Classical Heisenberg spins on the breathing pyrochlore lattice, with J₁ and J₂

The infinite breathing pyrochlore lattice has sites (0,0,0), (2,2,0), (2,0,2), (0,2,2), repeated with periods (5,5,0), (5,0,5) and (0,5,5), with metric R² = x² + y² + z². Each site has a classical unit vector S in three dimensions, and H = Σ J Sᵢ·Sⱼ, counting each pair once, with couplings labelled by symmetry class.

class | R² | example | pairs per site
1 | 8 | (0,0,0) to (2,2,0) | 3/2
2 | 18 | (−3,−3,0) to (0,0,0) | 3/2

Bound the ground-state energy per site, E₀, for (J₁, J₂) = (4, 1), (3, 1), (3, −2) and (−2, 1).

The Luttinger–Tisza method relaxes |S| = 1 on every site to ⟨|S|²⟩ = 1 on average. The energy is then a quadratic form in Fourier modes, so E₀ ≥ min λ(k), where λ is the lowest eigenvalue of Λ = ½ Σ J e^(ik·r), summed over the separations r from one sublattice to another. Here k·r = ux + vy + wz, and the sublattices are those of (0,0,0), (0,2,2), (2,0,2) and (2,2,0). The nonzero upper entries are
Λ₁₂ = (1/2)J₁ e^(i(2v+2w)) + (1/2)J₂ e^(i(−3v−3w))
Λ₁₃ = (1/2)J₁ e^(i(2u+2w)) + (1/2)J₂ e^(i(−3u−3w))
Λ₁₄ = (1/2)J₁ e^(i(2u+2v)) + (1/2)J₂ e^(i(−3u−3v))
Λ₂₃ = (1/2)J₁ e^(i(2u−2v)) + (1/2)J₂ e^(i(−3u+3v))
Λ₂₄ = (1/2)J₁ e^(i(2u−2w)) + (1/2)J₂ e^(i(−3u+3w))
Λ₃₄ = (1/2)J₁ e^(i(2v−2w)) + (1/2)J₂ e^(i(−3v+3w))

Symmetric points of the zone, with some exact eigenvalues, are:
k₁ = (0°, 0°, 0°): (−J₁ − J₂)/2 (×3), (3J₁ + 3J₂)/2
k₂ = (36°, 0°, 0°): (−J₁ − J₂)/2 (×2), (3J₁ − J₂)/2, (3J₂ − J₁)/2
k₃ = (36°, 18°, 0°): (−J₁ − J₂)/2 (×2), (3J₁ − J₂)/2, (3J₂ − J₁)/2
k₄ = (18°, 18°, 18°): (−J₁ − J₂)/2 (×2), and two more

For (4, 1), in terms of each class's mean C = ⟨Sᵢ·Sⱼ⟩, the energy per site is E = 6C₁ + (3/2)C₂ ≥ −15/2. A squared sum of the spins a, b, c, … of a cluster is never negative, and averaging it over the cluster's symmetry images constrains these means. Brackets give the classes of its pairs.
On the regular tetrahedron a (0,0,0), b (2,2,0), c (2,0,2), d (0,2,2) [all pairs in class 1], ⟨|a + b + c + d|²⟩ = 4 + 12C₁, so L₁ = 1 + 3C₁ ≥ 0.
On the regular tetrahedron a (0,−3,−3), b (−3,0,−3), c (−3,−3,0), d (0,0,0) [all pairs in class 2], ⟨|a + b + c + d|²⟩ = 4 + 12C₂, so L₂ = 1 + 3C₂ ≥ 0. So E + 5/2 = 2L₁ + (1/2)L₂ ≥ 0.
In floating point, λ = −5/2, −5/2, −5/2, −5/2 at the symmetric points. The least found is −5/2, at every k sampled.
Collinear spins at azimuth k·r + φ on the site at r (one φ for each sublattice), with k = (0°, 0°, 0°), φ = (0°, 180°, 180°, 0°), all at polar angle 90° (as whenever none is given), have C = (−1/3, −1/3) and E = −5/2. So E₀ = −5/2. Relative to the size of the upper bound, the gaps were 200% (bonds) and 0 (squares). The lower bound used only ⟨|S|²⟩ = 1, so it holds for every mode. The uniform mode has eigenvalue 15/2, so at magnetization M, E ≥ −5/2 + 10M², and a field h ≥ 20, which adds −hM, saturates the spins.

For (3, 1), E = (9/2)C₁ + (3/2)C₂ ≥ −6. Better, E + 2 = (3/2)L₁ + (1/2)L₂ ≥ 0.
Here λ = −2, −2, −2, −2 at the symmetric points. The least found is −2, at every k sampled.
Collinear spins with k = (0°, 0°, 0°), φ = (0°, 180°, 0°, 180°) have C = (−1/3, −1/3) and E = −2. So E₀ = −2. The gaps were 200% (bonds) and 0 (squares).

For (3, −2), E = (9/2)C₁ − 3C₂ ≥ −15/2. Better, E + 9/2 = (3/2)L₁ + 3(1 − C₂) ≥ 0.
Here λ = −1/2, −9/2, −9/2, −3.8589 at the symmetric points. The least found is −9/2, at k₂ and k₃.
Collinear spins with k = (0°, 0°, 36°), φ = (0°, 108°, 108°, 0°) have C = (−1/3, 1) and E = −9/2. So E₀ = −9/2. The gaps were 67% (bonds) and 0 (squares).

For (−2, 1), E = −3C₁ + (3/2)C₂ ≥ −9/2. Better, E + 7/2 = (1/2)L₂ + 3(1 − C₁) ≥ 0.
Here λ = −3/2, −7/2, −7/2, −3.1458 at the symmetric points. The least found is −7/2, at k₂ and k₃.
Collinear spins with k = (0°, 0°, 36°), φ = (0°, −72°, −72°, 0°) have C = (1, −1/3) and E = −7/2. So E₀ = −7/2. The gaps were 29% (bonds) and 0 (squares).